3-state Potts model on the NbO net, with J₁, J₂, J₃ and J₄′

The infinite NbO net consists of the integer points (x, y, z) with one or two odd coordinates, with metric R² = x² + y² + z². Each site has one of 3 colours s, and H = Σ J δ(sᵢ, sⱼ), counting each pair once, with couplings labelled by symmetry class.

class | R² | example | pairs per site
1 | 1 | (1,0,0) to (1,1,0) | 2
2 | 2 | (1,0,0) to (0,1,0) | 4
3 | 3 | (1,1,0) to (0,0,1) | 4
4′ | 4 | (−1,0,0) to (1,0,0), no site at its midpoint | 1

Bound the ground-state energy per site, E₀, for (J₁, J₂, J₃, J₄′) = (−5, −2, 5, 2), (6, 1, 2, 2), (6, 1, 1, −1) and (12, 1, 4, −2).

With spatial averages P = ⟨δ(sᵢ, sⱼ)⟩, the energy per site is E = 2J₁P₁ + 4J₂P₂ + 4J₃P₃ + J₄′P₄′. An inequality that holds in every state of a small cluster can be averaged over all the cluster's symmetry images. That makes it a linear constraint on these moments in any configuration, periodic or not. Below, a, b, c, … are the values on a cluster's sites, in order, and brackets give the classes of their pairs. Each step adds a constraint that the last optimum violates, and minimizes E again. The steps were picked from a wider search, with the final certificate known.

For (−5, −2, 5, 2), E = −10P₁ − 8P₂ + 20P₃ + 2P₄′. Term by term, E ≥ −18 at the moments (P₁, P₂, P₃, P₄′) = (1, 1, 0, 0).
On the right triangle a (1,0,0), b (1,1,0), c (0,0,1) [ab in class 1; ac in 2; bc in 3], weights −1, 1, 1 give ⟨Σ N²⟩ = 3 − 2P₁ − 2P₂ + 2P₃ ≥ 1, or L₁ = 1 − P₁ − P₂ + P₃ ≥ 0. Here N is the total weight of the sites of one colour, and 3 integers with a given sum have the least Σ N² when as equal as possible. It was −1 at the last optimum; now linear programming gives E ≥ −10 at (1, 0, 0, 0).
On the right triangle a (1,0,0), b (0,1,0), c (1,1,0) [ac, bc in 1; ab in 2], weights 1, 1, −1 give ⟨Σ N²⟩ = 3 − 4P₁ + 2P₂ ≥ 1, or L₂ = 1 − 2P₁ + P₂ ≥ 0. It was −1; now E ≥ −28/3 at (2/3, 1/3, 0, 0).
On the tetrahedron a (−1,0,0), b (1,0,0), c (0,1,0), d (0,1,1) [cd in 1; ac, bc in 2; ad, bd in 3; ab in 4′], weights 1, 1, −1, 1 give ⟨Σ N²⟩ = 4 − 2P₁ − 4P₂ + 4P₃ + 2P₄′ ≥ 1+1, or L₃ = 1 − P₁ − 2P₂ + 2P₃ + P₄′ ≥ 0. It was −1/3; now E ≥ −26/3 at (2/3, 1/3, 0, 1/3).
On a (−1,0,0), b (1,0,0), c (0,1,0), d (0,0,1), e (0,1,1) [ce, de in 1; ac, ad, bc, bd, cd in 2; ae, be in 3; ab in 4′], weights 1, 1, −1, −1, 2 give ⟨Σ N²⟩ = 8 − 8P₁ − 6P₂ + 8P₃ + 2P₄′ ≥ 1+1, or L₄ = 3 − 4P₁ − 3P₂ + 4P₃ + P₄′ ≥ 0. It was −1/3; now E ≥ −8 at (2/3, 1/3, 0, 2/3).
The certificate is E + 8 = 2L₁ + 2L₄ + 10P₃, in which no term is negative. From above, a search of periodic cells suggests colour 1 where z ≡ 0 mod 3; colour 2 for 1; otherwise colour 3 (9-site cell). Per cell 12 of 18, 12 of 36, 0 of 36 and 6 of 9 pairs are alike, which matches the optimum, so E₀ = −8.
Relative to the ordering energy (a uniformly random configuration’s energy minus this one’s), 4/3 + 8 = 28/3, the gap went 107%, 21%, 14%, 7.1%, 0, and dropping one constraint reopens it to 4.3% (L₁) or 7.1% (L₄). For general couplings the multipliers are (−2J₁ − 8J₂ − 10J₄′)/3 on L₁, (4J₂ − 2J₁ − J₄′)/3 on L₂, J₄′ on L₄ and (2J₁ + 8J₂ + 12J₃ − 2J₄′)/3 on P₃. Varying J₃ alone, the proof holds for J₃ ≥ 5/2.

For (6, 1, 2, 2), E = 12P₁ + 4P₂ + 8P₃ + 2P₄′. With L₁ to L₄, E ≥ 0 at (0, 0, 0, 0).
On the sites of L₃, unit weights give ⟨Σ N²⟩ = 4 + 2P₁ + 4P₂ + 4P₃ + 2P₄′ ≥ 4+1+1, or L₅ = −1 + P₁ + 2P₂ + 2P₃ + P₄′ ≥ 0. It was −1; now E ≥ 2 at (0, 0, 0, 1).
On a (1,0,0), b (0,1,0), c (1,1,0), d (0,0,1), e (1,0,1) [ac, ae, bc, de in 1; ab, ad, bd, ce in 2; be, cd in 3], unit weights give ⟨Σ N²⟩ = 5 + 8P₁ + 8P₂ + 4P₃ ≥ 4+4+1, or L₆ = −1 + 2P₁ + 2P₂ + P₃ ≥ 0. It was −1, but (0, 1/2, 0, 0) still reaches 2.
On a (0,−1,0), b (−1,0,0), c (0,1,0), d (1,1,0), e (1,0,1) [cd in 1; ab, bc, de in 2; ae, ce in 3; ac in 4′; ad, bd, be in a further class 5, with R² = 5], weights 2, −1, 2, 1, 1 give ⟨Σ N²⟩ = 11 + 4P₁ − 6P₂ + 8P₃ + 8P₄′ ≥ 4+4+1, or L₇ = 1 + 2P₁ − 3P₂ + 4P₃ + 4P₄′ ≥ 0. It was −1/2; now E ≥ 9/4 at (0, 1/2, 0, 1/8).
On a (0,0,−1), b (0,−1,0), c (−1,0,0), d (0,1,0), e (1,1,0), f (0,0,1), g (1,0,1) [de, fg in 1; ab, ac, ad, bc, bf, cd, cf, df, eg in 2; ae, bg, dg, ef in 3; af, bd in 4′; ag, be, ce, cg in 5], weights 1, 1, −1, 1, 1, 1, 1 give ⟨Σ N²⟩ = 7 + 4P₁ + 2P₂ + 8P₃ + 4P₄′ ≥ 4+4+1, or L₈ = −1 + 2P₁ + P₂ + 4P₃ + 2P₄′ ≥ 0. It was −1/4; now E ≥ 5/2 at (0, 1/2, 0, 1/4).
On a (1,0,0), b (0,1,0), c (1,1,0), d (2,1,0), e (0,0,1), f (1,0,1), g (2,0,1), k (0,1,1), l (2,1,1), with [ab] for δ(a, b), add these lines, whose means follow the arrows:
  2([ac] + [af] + [bc] + [bk] + [cd] + [dl] + [ef] + [ek] + [fg] + [gl]) → 20P₁
  2[cf] + [ab] + [ad] + [ae] + [ag] + [be] + [dg] → 8P₂
  2([ak] + [al] + [bf] + [ce] + [cg] + [df]) → 12P₃
  2[kl] → 2P₄′
Over 3⁹ states the least sum is 6, so L₉ = −3 + 10P₁ + 4P₂ + 6P₃ + P₄′ ≥ 0. It was −3/4; now E ≥ 134/41 at (2/41, 23/41, 1/41, 5/41).
On a (0,0,−1), b (0,−1,0), c (−1,0,0), d (1,0,0), e (0,1,0), f (1,1,0), g (0,0,1), k (1,0,1) [df, dk, ef, gk in 1; ab, ac, ad, ae, bc, bd, bg, ce, cg, de, dg, eg, fk in 2; af, bk, ek, fg in 3; ag, be, cd in 4′; ak, bf, cf, ck in 5], weights 1, 1, −1, −1, 1, 1, 1, 1 give ⟨Σ N²⟩ = 8 − 6P₂ + 8P₃ + 6P₄′ ≥ 4+1+1, or L₁₀ = 1 − 3P₂ + 4P₃ + 3P₄′ ≥ 0. It was −9/41; now E ≥ 56/17 at (0, 9/17, 5/34, 0).
On (−1,0,0), (1,0,0), (0,1,0) [ac, bc in 2; ab in 4′], weights 1, 1, −1 give ⟨Σ N²⟩ = 3 − 4P₂ + 2P₄′ ≥ 1, or L₁₁ = 1 − 2P₂ + P₄′ ≥ 0. It was −1/17; now E ≥ 33/10 at (1/40, 1/2, 1/8, 0).
The certificate is E − 33/10 = (6/5)L₉ + (1/5)L₁₀ + (1/10)L₁₁ + (1/10)P₄′. Take colour 1 where 3x − 3y + 4z ≡ 0, 1, 6, 11 mod 12; colour 2 for 3, 4, 5, 10; otherwise colour 3 (18-site cell). Per cell 0 of 36, 36 of 72, 12 of 72 and 0 of 18 pairs are alike, and the moments are (0, 1/2, 1/6, 0), so 33/10 ≤ E₀ ≤ 10/3. The gap, (1/5)·(1/6) = 1/30, comes from L₁₀ = 1/6. The search did not close it.
Relative to the ordering energy, 26/3 − 10/3 = 16/3, the gap went 63%, 25%, 25%, 20%, 16%, 1.2%, 0.74%, 0.63%, and dropping one constraint widens it to 16% (L₉), 1.2% (L₁₀) or 0.74% (L₁₁). The simpler choice of colour 1 where 3x + 3y + 2z ≡ 0, 1 mod 6; colour 2 for 4, 5; otherwise colour 3 (9-site cell) has moments (0, 2/3, 0, 2/3), so the certificate's nonzero terms are L₉ = 1/3, L₁₀ = 1, L₁₁ = 1/3 and P₄′ = 2/3, and it lies (6/5)·(1/3) + (1/5)·1 + (1/10)·(1/3) + (1/10)·(2/3) = 7/10 above the lower bound.

For (6, 1, 1, −1), E = 12P₁ + 4P₂ + 4P₃ − P₄′. With L₁ to L₁₁, E ≥ 1 at (0, 1/2, 0, 1).
On a (1,0,0), b (0,1,0), c (1,1,0), d (0,0,1), e (1,0,1), add:
  2([ac] + [ae] + [bc] + [de]) → 8P₁
  2[ce] + [ab] + [ad] + [bd] → 5P₂
  2([be] + [cd]) → 4P₃
Over 3⁵ states the least sum is 3, so L₁₂ = −3 + 8P₁ + 5P₂ + 4P₃ ≥ 0. It was −1/2; now E ≥ 7/5 at (0, 3/5, 0, 1).
On the octahedron a (1,0,0), b (0,1,0), c (1,1,0), d (0,0,1), e (1,0,1), f (0,1,1), add:
  2([ac] + [ae] + [bc] + [bf] + [de] + [df]) → 12P₁
  [ab] + [ad] + [bd] + [ce] + [cf] + [ef] → 6P₂
  2([af] + [be] + [cd]) → 6P₃
Over 3⁶ states the least sum is 4, so L₁₃ = −2 + 6P₁ + 3P₂ + 3P₃ ≥ 0. It was −1/5; now E ≥ 5/3 at (0, 1/3, 1/3, 1).
The certificate is E − 5/3 = (4/3)L₁₃ + 4P₁ + (1 − P₄′). Take colour 1 at (0,1,0), (0,0,1); colour 2 at (1,0,0), (0,1,1); otherwise colour 3, with periods (2,0,0), (0,2,0), (0,0,2) (6-site cell). Per cell 0 of 12, 8 of 24, 8 of 24 and 6 of 6 pairs are alike, which matches the optimum, so E₀ = 5/3.
Relative to the ordering energy, 19/3 − 5/3 = 14/3, the gap went 14%, 5.7%, 0, and dropping one constraint reopens it to 5.7% (L₁₃). For general couplings the multipliers are 4J₂ − 4J₃ on L₆, (8J₃ − 4J₂)/3 on L₁₃, 2J₁ − 8J₃ on P₁ and −J₄′ on (1 − P₄′). Varying J₃ alone, the proof holds for 1/2 ≤ J₃ ≤ 1. Below 1/2 the structure is beaten by colour 1 at (0,0,1); colour 2 at (1,0,0); otherwise colour 3, with periods (1,1,1), (1,−1,1), (−1,1,1) (3-site cell), with moments (0, 0, 1, 1). Above 1 it is beaten by colour 1 at (0,1,0); colour 2 at (1,0,0), (0,0,1); otherwise colour 3, with periods (2,0,0), (0,2,0), (0,0,2) (6-site cell), with moments (0, 2/3, 0, 1).

For (12, 1, 4, −2), E = 24P₁ + 4P₂ + 16P₃ − 2P₄′. With L₁ to L₁₃, E ≥ 2/3 at (0, 2/3, 0, 1).
The certificate is E − 2/3 = (4/3)L₁₃ + 16P₁ + 12P₃ + 2(1 − P₄′). Take colour 1 at (0,1,0); colour 2 at (1,0,0), (0,0,1); otherwise colour 3, with periods (2,0,0), (0,2,0), (0,0,2) (6-site cell). Per cell 0 of 12, 16 of 24, 0 of 24 and 6 of 6 pairs are alike, which matches the optimum, so E₀ = 2/3.
Relative to the ordering energy, 14 − 2/3 = 40/3, dropping one constraint reopens the gap to 2.0% (L₁₃). As P₂ = 2/3 + (1/3)L₁₃ − 2P₁ − P₃, any configuration within ε of E₀ has 2/3 − (1/8)ε ≤ P₂ ≤ 2/3 + (1/4)ε.

The searches whose results were kept took 0.5 s.